Kerr modes with frequency doubling on an infinite stub chain

The a are boson annihilation operators, with no limit on the numbers n = a†a. H is the sum of h over all shifts of the site numbers by multiples of 3. Enclose the ground-state energy per cell, e₀, for
  (a) h = a₁†a₁ + 3a₁†²a₁² + 2a₂†²a₂² + 3a₃†²a₃² − (4a₂†²a₁ + 6a₃†²a₁ + 4a₄†²a₃ + h.c.)
  (b) h = 4a₂†a₂ + 2a₁†²a₁² + 2a₂†²a₂² + 2a₃†²a₃² − (a₂†²a₁ + 3a₃†²a₁ + 6a₄†²a₃ + h.c.)
  (c) h = −8a₁†a₁ + 2a₂†a₂ + 2a₃†a₃ + a₁†²a₁² + 3a₂†²a₂² + 3a₃†²a₃² − (4a₂†²a₁ + 2a₃†²a₁ + 4a₄†²a₃ + h.c.)
  (d) h = 2a₁†a₁ − 8a₂†a₂ + 3a₁†²a₁² + a₂†²a₂² + 3a₃†²a₃² − (2a₂†²a₁ + 2a₃†²a₁ + a₄†²a₃ + h.c.)

Bounds are rounded outwards (lower ones down, upper ones up). Percentages come from the rounded numbers as printed.

(a) With |A|² = A†A, put each term that changes the n's into a square:
  2|2a₁ − a₂²|² = 8a₁†a₁ + 2a₂†²a₂² − (4a₂†²a₁ + h.c.)
  2|3a₁ − a₃²|² = 18a₁†a₁ + 2a₃†²a₃² − (6a₃†²a₁ + h.c.)
  (4/3)|3a₃ − a₄²|² = 12a₃†a₃ + (4/3)a₄†²a₄² − (4a₄†²a₃ + h.c.)
Since a†²a² = n(n − 1), what is left, up to shifts, is a function of each whole number n:
  (5/3)n₁(n₁ − 1) − 25n₁ ≥ −320/3, at n₁ = 8
  nothing on site 2
  n₃(n₃ − 1) − 12n₃ ≥ −42, at n₃ = 6
The squares are nonnegative, so adding all this gives e₀ ≥ −446/3 ≥ −148.6667.

For an upper bound, take coherent states with α = (2.8, 2.4, 2.8) in every cell, which replace each a and a† by its α. Then ⟨h⟩ = 7.84 + 3·61.4656 + 2·33.1776 + 3·61.4656 − 8·16.128 − 12·21.952 − 8·21.952 = −125.0752.

Hence −148.6667 ≤ e₀ ≤ −125.0752, a gap of 19% of the trial energy's depth below the vacuum (at 0).

(b) Take
  (1/2)|a₁ − 2a₂²|² = (1/2)a₁†a₁ + 2a₂†²a₂² − (a₂†²a₁ + h.c.)
  |3a₁ − a₃²|² = 9a₁†a₁ + a₃†²a₃² − (3a₃†²a₁ + h.c.)
  (3/2)|4a₃ − a₄²|² = 24a₃†a₃ + (3/2)a₄†²a₄² − (6a₄†²a₃ + h.c.)
What is left, up to shifts, is
  (1/2)n₁(n₁ − 1) − (19/2)n₁ ≥ −50, at n₁ = 10
  4n₂ ≥ 0, at n₂ = 0
  n₃(n₃ − 1) − 24n₃ ≥ −156, at n₃ = 12
So e₀ ≥ −206.

For an upper bound, take coherent states with α = (3.4, 0.8, 3.2) in every cell. Then ⟨h⟩ = 4·0.64 + 2·133.6336 + 2·0.4096 + 2·104.8576 − 2·2.176 − 6·34.816 − 12·36.992 = −176.7904.

Hence −206 ≤ e₀ ≤ −176.7904, a gap of 17% of the trial energy's depth below the vacuum (at 0).

(c) Take
  (1/3)|4a₁ − 3a₂²|² = (16/3)a₁†a₁ + 3a₂†²a₂² − (4a₂†²a₁ + h.c.)
  (1/6)|4a₁ − 3a₃²|² = (8/3)a₁†a₁ + (3/2)a₃†²a₃² − (2a₃†²a₁ + h.c.)
  (2/3)|6a₃ − a₄²|² = 24a₃†a₃ + (2/3)a₄†²a₄² − (4a₄†²a₃ + h.c.)
What is left, up to shifts, is
  (1/3)n₁(n₁ − 1) − 16n₁ ≥ −200, at n₁ = 24
  2n₂ ≥ 0, at n₂ = 0
  (3/2)n₃(n₃ − 1) − 22n₃ ≥ −92, at n₃ = 8
So e₀ ≥ −292.

For an upper bound, take coherent states with α = (4.4, 2.4, 2.6) in every cell. Then ⟨h⟩ = −8·19.36 + 2·5.76 + 2·6.76 + 374.8096 + 3·33.1776 + 3·45.6976 − 8·25.344 − 4·29.744 − 8·50.336 = −242.8208.

Hence −292 ≤ e₀ ≤ −242.8208, a gap of 20% of the trial energy's depth below the vacuum (at 0).

(d) Take
  (1/2)|4a₁ − a₂²|² = 8a₁†a₁ + (1/2)a₂†²a₂² − (2a₂†²a₁ + h.c.)
  (1/10)|4a₁ − 5a₃²|² = (8/5)a₁†a₁ + (5/2)a₃†²a₃² − (2a₃†²a₁ + h.c.)
  |a₃ − a₄²|² = a₃†a₃ + a₄†²a₄² − (a₄†²a₃ + h.c.)
What is left, up to shifts, is
  2n₁(n₁ − 1) − (38/5)n₁ ≥ −56/5, at n₁ = 2
  (1/2)n₂(n₂ − 1) − 8n₂ ≥ −36, at n₂ = 8
  (1/2)n₃(n₃ − 1) − n₃ ≥ −1, at n₃ = 1
So e₀ ≥ −241/5 = −48.2.

For an upper bound, take coherent states with α = (1.4, 2.6, 1.2) in every cell. Then ⟨h⟩ = 2·1.96 − 8·6.76 + 3·3.8416 + 45.6976 + 3·2.0736 − 4·9.464 − 4·2.016 − 2·2.352 = −37.3408.

Hence −48.2 ≤ e₀ ≤ −37.3408, a gap of 29% of the trial energy's depth below the vacuum (at 0).